Bottom of the lowest band, from local energies, in a centred rectangular lattice with plane group c2mm

A particle in the infinite continuum has H = −∇² + V, where

V = −2.5 C₁
C₁ = cos x cos y

The coordinates are the phases bᵢ·r of the conventional cell's reciprocal basis, so ∇² = ∂x² + 1.5∂y², with energies in units of ħ²b₁²/2m. Reciprocal vectors G = (h, j) have integer entries with h + j even, and |G|² = h² + 1.5j². Bound the least energy E₀, which is measured from V's mean.

Bounds are rounded outwards (lower ones down, upper ones up). Percentages come from the printed numbers.

Term by term, V ≥ v = −(2.5×1) = −2.5. To improve on E₀ ≥ −2.5, write H = (∇ + ∇S)†·(∇ + ∇S) + ε, with S real and periodic. Here ε = V + ∇²S − |∇S|² is the local energy of exp(−S). The first term is nonnegative and annihilates exp(−S), so min ε ≤ E₀ ≤ max ε (Barta).

Build S from C₁. Each symmetrized wave C below has −∇²C = tC, so its coefficient in ∇Cᵢ·∇Cⱼ is that in CᵢCⱼ times (tᵢ + tⱼ − t)/2.

wave | t | size at most
C₁ | 2.5 | 1
C₂ = cos 2x | 4 | 1
C₃ = cos 2y | 6 | 1
C₄ = cos 2x cos 2y | 10 | 1

C₁² = 1/4 + (1/4) C₂ + (1/4) C₃ + (1/4) C₄, so |∇C₁|² = 5/8 + (1/8) C₂ − (1/8) C₃ − (5/8) C₄

For S = s₁C₁, ε has mean −0.625 s₁², and its terms include C₁ times −2.5 − 2.5 s₁.

The coefficient −1 would make ∇²S cancel V. Tuned for a term-by-term estimate, S = −0.83 C₁ gives
ε = −0.4305625 − 0.425 C₁ − 0.0861125 C₂ + 0.0861125 C₃ + 0.4305625 C₄.
The waves add up to at most 1.0278 in size, so E₀ ≥ −1.459.

Tuned for the true minimum, S = −0.68 C₁ gives
ε = −0.289 − 0.8 C₁ − 0.0578 C₂ + 0.0578 C₃ + 0.289 C₄.
Subdivision proves −0.925 ≤ ε ≤ 0.81 everywhere.

Since min ε is concave in S, it can be maximized numerically, and then proved by subdivision. The listed waves join S in order of their terms' sizes in the last ε above. The shortfall is measured from the upper end of −0.5706419 ≤ E₀ ≤ −0.5706418, which Ritz's method and a Schur complement give in 519 fully symmetric functions (the ground state is positive, so it has that symmetry).

waves in S | rounded coefficient of C₁ | E₀ ≥ | relative shortfall | time
C₁ | −0.69 | −0.925 | 62% | 28 ms
+ C₂, C₄ | −0.85 | −0.676 | 18% | 40 ms
+ C₃ | −0.87 | −0.653 | 14% | 43 ms
+ 4 more from the previous row's ε | −0.93 | −0.586 | 2.7% | 70 ms
+ 8 more from the previous row's ε | −0.95 | −0.5723 | 0.29% | 0.1 s
+ 16 more from the previous row's ε | −0.95 | −0.570715 | 0.013% | 0.6 s

Second-order perturbation theory gives −2.5²×(1/4)/2.5 ≈ −0.6250, which is provably too low, by about 9.5% of |E₀|.

Scale V by λ, and compare the first row's bound and relative shortfall with those of the Schur complement on the 2 functions of least t, which lowers λV among the rest to a floor proved afresh for each λ. Barta's bounds use the unrounded coefficients.

λ | E₀ at most | floor of λV | rounded coefficient in S | Barta | Schur
0.25 | −0.038811 | −0.625 | −0.23 | −0.0872 (125%) | −0.038862 (0.13%)
1 | −0.5706418 | −2.5 | −0.69 | −0.925 (62%) | −0.622 (9.0%)
4 | −5.37 | −10 | −1.6 | −6.19 (15%) | −8.62 (61%)
16 | −30.3 | −40 | −3.5 | −31.7 (4.6%) | −46.7 (54%)

Barta's bound is the higher only at λ = 4 and 16.